Slowest relaxation of a stirred mixture of 2 species

N particles react by
2A ⇌ A + B, k = 2 forward, 3 back
2A ⇌ 2B, k = 4 forward, 9 back
A + B ⇌ 2B, k = 6 forward, 9 back
at rates k·nn′/N, or k·n(n − 1)/N for like reactants. Bound the master equation's least nonzero decay rate Δ, over all compositions, as N → ∞.

All bounds are rounded outwards (lower ones down, upper ones up). The percentage width comes from the printed bounds.

Write dp/dt = −Hp/N. Detailed balance holds at A:B = 3:2, so H is similar to a sum of positive terms hᵢⱼ, one for each pair of particles. Two particles: H = [[12,−3,−18], [−4,9,−18], [−8,−6,36]] on AA,AB,BB. So a pair term has norm at most 43.069.

Upper bounds. The fractions obey a′ = −10a² − 3ab + 27b², b′ = 10a² + 3ab − 27b². Near an equilibrium, linear observables are eigenfunctions up to an error of order 1/√N, so each nonzero eigenvalue x of the linearized dynamics is at least Δ. Its matrix is minus the Jacobian. For example, by composition A:B,
3:2 has [[66,−99], [−66,99]]/5, x(x − 33) = 0, so Δ ≤ 33.

Lower bounds. H² sums products of pair terms that coincide (≥ 0), share one particle (T) or are disjoint (R ≥ 0). If T + tR ≥ κH for n particles and some fixed t, averaging over the n-subsets of N particles gives T + tR(n − 3)/(N − 3) ≥ κH(N − 2)/(n − 2). For large N the left side is at most H², so Δ ≥ κ/(n − 2). For n = 3, κ is the least generalized eigenvalue away from the zero mode. On the class of connected states on which H acts:
AAA,AAB,ABB,BBB: H = [[36,−6,−18,0], [−12,30,−24,−54], [−24,−16,54,−54], [0,−8,−12,108]], T = [[900,−198,−666,1296], [−396,1086,−504,−3726], [−888,−336,2430,−5670], [384,−552,−1260,8100]], κ³ − 134κ² + 5109κ − 58480 = 0, κ = 22.46
So Δ ≥ 22.4.
For n = 4, t = 1, κ is the least generalized eigenvalue away from the zero mode. On the class of connected states on which H acts:
AAAA,AAAB,AABB,ABBB,BBBB: H = [[72,−9,−18,0,0], [−24,63,−30,−54,0], [−48,−30,84,−63,−108], [0,−24,−28,135,−108], [0,0,−8,−18,216]], T + R = [[4464,−810,−1728,1620,1944], [−2160,4878,−1908,−6372,9072], [−4608,−1908,8796,−8154,−20736], [1920,−2832,−3624,17982,−30456], [384,672,−1536,−5076,40176]], κ = 52.95
So Δ ≥ 26.4.

Lower bounds on Δ as n grows. Knabe's version uses only the n-particle gap ε and the pair term's norm, and the other columns are κ/(n − 2):
n | largest matrix | gap ε of H ≥ | Knabe (ε − 43.069)/(n − 2) | t = 0 | t = 1 | t = 100 | seconds
3 | 4 | 39.71 | none | 22.4 | 22.4 | 22.4 | 0.02
4 | 5 | 76.65 | 16.7905 | 22.9 | 26.4 | 32.86 | 0.02
5 | 6 | 118.8 | 25.2 | 23.2 | 28.7 | 32.938 | 0.02
7 | 8 | 189.7 | 29.3262 | 23.6 | 30.5 | 32.970 | 0.02
10 | 11 | 289.8 | 30.8 | 23.8 | 31.4 | 32.983 | 0.02
15 | 16 | 455.3 | 31.7 | 23.9 | 32.08 | 32.9902 | 0.02
25 | 26 | 785.7 | 32.2 | 24.0 | 32.48 | 32.9946 | 0.02

So 32.9946 ≤ Δ ≤ 33, a width of 0.016% of the upper bound. A worst state (uncertified) at n = 25, t = 100 has mean composition 59:41%, against 60:40% for the best equilibrium above.